Adsorption–desorption dynamics of a lattice gas with excluded distances

Each site of an infinite chain is empty (0) or holds a particle (1). There may be no pair of particles at distance 2. A configuration's weight has a factor 1/4 for each particle and 1/2 for each pair of particles at distance 1. A particle leaves at rate 1, and an empty site fills at the rate new weight/old weight. Bound the generator's gap Δ in equilibrium.

All bounds are rounded outwards (lower ones down, upper ones up). The percentage width comes from the printed bounds, as does the percentage after “at least”, which is rounded down.

Minus the generator is H = Σhᵢ, where hᵢ flips site i (the dot), and is a projector times the sum g of its two rates:
context | 0 → 1 | 1 → 0 | g
00·00 | 1/4 | 1 | 5/4
00·10 01·00 | 1/8 | 1 | 9/8
Elsewhere its value is forced.
The moves connect all fillings of 3 or more sites, so only constants are invariant.

Path coupling gives Δ ≥ κ if a one-site difference between two copies always heals faster, by κ, than it spreads. It spreads to a neighbour at the difference of that neighbour's two flip rates. The worst contexts, one for each net rate:
context | healing rate | spreading rates at offsets −2,−1,1,2 | net
0100·0011 | 5/4 | 1/8, 0, 0, 0 | 9/8
0001·0001 | 9/8 | 1/8, 0, 0, 0 | 1
0000·0011 | 5/4 | 1/4, 1/8, 0, 0 | 7/8
0000·0001 | 5/4 | 1/4, 1/8, 1/8, 0 | 3/4
0000·0000 | 5/4 | 1/4, 1/8, 1/8, 1/4 | 1/2
So Δ ≥ 1/2. Taking each rate at its worst over all contexts, as Dobrushin does, leaves only 9/8 − 1/4 − 1/8 − 1/8 − 1/4 = 3/8.

On 2 free sites (in parentheses) between fixed ones, the nonzero blocks of H are
00(00,01,10,11)00: [[4,−2,−2,0], [−8,9,0,−1], [−8,0,9,−1], [0,−8,−8,16]]/8, characteristic polynomial x(8x − 9)(16x² − 58x + 49), eigenvalues 0, 9/8, (29 − √57)/16, (29 + √57)/16
00(00,10)01 (and 1 more with this spectrum): [[1,−1], [−4,4]]/4, eigenvalues 0, 5/4
00(00,01)10 (and 3 more with this spectrum): [[1,−1], [−8,8]]/8, eigenvalues 0, 9/8

On 3 free sites, the nonzero blocks of H are
00(000,001,010,011,100,110)00: [[6,−2,−2,0,−2,0], [−8,9,0,−1,0,0], [−8,0,10,−1,0,−1], [0,−8,−8,16,0,0], [−8,0,0,0,9,−1], [0,0,−8,0,−8,16]]/8, characteristic polynomial x(x − 1)(8x − 17)(128x³ − 656x² + 1064x − 551), eigenvalues 0, 1, 1.15, 1.52, 17/8, …
00(000,010,100,110)01 (and 1 more with this spectrum): [[4,−2,−2,0], [−8,9,0,−1], [−8,0,9,−1], [0,−8,−8,16]]/8, characteristic polynomial x(8x − 9)(16x² − 58x + 49), eigenvalues 0, 9/8, (29 − √57)/16, (29 + √57)/16
00(000,001,100)10 (and 1 more with this spectrum): [[3,−1,−2], [−8,8,0], [−8,0,8]]/8, eigenvalues 0, 1, 11/8
00(000,100)11 (and 2 more with this spectrum): [[1,−1], [−4,4]]/4, eigenvalues 0, 5/4
01(000,100)01 (and 3 more with this spectrum): [[1,−1], [−8,8]]/8, eigenvalues 0, 9/8
01(000,001,100)10: [[2,−1,−1], [−8,8,0], [−8,0,8]]/8, eigenvalues 0, 1, 5/4

A short certificate, checked exactly, is M = 0.5{h₁,h₂} + 0.5{h₂,h₃} + {h₁,h₃} + ΣᵢΣ_P aᵢ(P) g(P) Pᵢ ≥ 0, where h = Σg(P) P, with one projector P for each context:
context | g | a₁, a₂, a₃ | g − Σa
00·00 | 5/4 | 0.25, 0.02, 0.25 | 0.73
00·10, 01·00 | 9/8 | 0.2, 0, 0.19 | 0.735
The anticommutators have total weight 1 at each distance up to 2, as in H², and farther terms commute and have products ≥ 0. So the translates of M add up to at most H² − 0.73H, and Δ ≥ 0.73.

The transfer matrix on 00, 01, 10, 11 is [[8,2,0,0], [0,0,8,1], [8,0,0,0], [0,0,8,0]]/8. From 32x⁴ − 32x³ − 8x − 1 = 0 its top eigenvalue is 1.194, with left vector (1, 0.2094, 0.1938, 0.02193) and right (1, 0.7752, 0.8377, 0.7017). Unrounded, these give P(000) = 0.625, P(001) = 0.121, P(010) = 0.110, P(011) = 0.0115, P(100) = 0.121, P(110) = 0.0115.

Upper bounds. A test function Σₓe^(ikx)uₓ gives Δ ≤ f/S, its Dirichlet form over its variance, per site. Below, [w] is 1 where the string w occurs and 0 elsewhere. For u = [0] at k = π/2, f sums probability × rate × |change|² over one direction of each move that contributes: (1→0) 0.1326 × 1 × 1. S is the Fourier sum of the covariances at all distances, and both come from unrounded values. The best few distinct bounds from each length of string, with k the best multiple of π/2 or π/3 for each u:
u | mean | covariance at distance 0, 1, … | k | S | f | Δ ≤
[0] | 0.867 | 0.115, −0.00611, −0.0176 | π/2 | 0.1563 | 0.1326 | 0.849
[00] | 0.746 | 0.189, 0.0682, −0.0332 | π/2 | 0.2696 | 0.2423 | 0.899
[01] | 0.121 | 0.106, −0.0147, −0.0147 | π/2 | 0.1407 | 0.1326 | 0.943
[001] | 0.121 | 0.106, −0.0147, −0.0147 | π/2 | 0.1407 | 0.1326 | 0.943
[010] | 0.110 | 0.0976, −0.0120, −0.0120 | 2π/3 | 0.129 | 0.133 | 1.04
[0010] | 0.110 | 0.0976, −0.0120, −0.0120, 0.00409 | 2π/3 | 0.129 | 0.133 | 1.04
Optimizing u on 3, 4, 5, 7, 9 sites (2, 3, 6, 15, 40 parameters, 0.05 s) gives Δ ≤ 0.8389, 0.8380, 0.83510, 0.83508, 0.83508 at k = 13π/24.

Lower bounds. Let εₘ be the least nonzero level of m consecutive terms with the worst fixed boundary. Terms more than 2 apart commute, so their products are ≥ 0, and ‖h‖ ≤ 5/4. Squaring the block and adding its translates, as Knabe did, then gives Δ ≥ (mεₘ − 2² × 5/4)/(m − 2). Gosset and Mozgunov's weights j(m + 1 − j) on the terms give (275/252)(ε₉ − 123/220) at m = 9. More flexibly, a semidefinite program makes Σᵢⱼhᵢhⱼ/(m − |i − j|) − γΣhᵢ/m + Y⊗1 − 1⊗Y ≥ 0 on the block, where Y acts on the excited states of m − 1 terms, within each class of strings that they connect. Over all translates Y cancels and only distant products are missing, so H² ≥ γH and Δ ≥ γ.
m | largest matrix | εₘ ≥ | that boundary | Knabe | Gosset–Mozgunov | unknowns in Y | γ | seconds
3 | 6 | 1 | 00…00 | none | none | 12 | 0.761 | 0.04
4 | 9 | 0.9541 | 00…00 | none | none | 43 | 0.776 | 0.05
5 | 15 | 0.9326 | 00…00 | none | none | 130 | 0.8309 | 0.08
6 | 25 | 0.9053 | 00…00 | 0.107 | none | 371 | 0.8329 | 0.1
7 | 40 | 0.9015 | 00…00 | 0.2621 | 0.115 | 1020 | 0.83472 | 0.5
8 | 64 | 0.8827 | 00…00 | 0.3436 | 0.247 | 2754 | 0.83486 | 4
9 | 104 | 0.8827 | 00…01 | 0.420 | 0.353 | – | not run | 0.03

What mattered at m = 7. Each version of that inequality is limited by a worst block state (uncertified), whose products at distance 0, 1, … add up to about the best γ, in units of its energy. With Y = 0 it has 14, <1, 36, ≈0, 36, <1, 14% of its energy on successive terms, whereas Y forces equal shares.
version | % of its energy in the leading contexts | products by distance | γ
Y = 0 | 00·00: 84, 00·10: 8, 01·00: 8 | 1.230, −0.007, −0.455, 0.002, 0.006, ≈0, ≈0 | 0.775
no products beyond distance 2 | 00·00: 82, 00·10: 9, 01·00: 9 | 1.228, −0.025, −0.407 | 0.795
full | 00·00: 82, 00·10: 9, 01·00: 9 | 1.228, −0.022, −0.379, 0.002, 0.006, ≈0, ≈0 | 0.83472

So 0.83486 ≤ Δ ≤ 0.83508, a width of 0.026% of the upper bound. The level ε₉ exceeds Δ by at least 5.7%.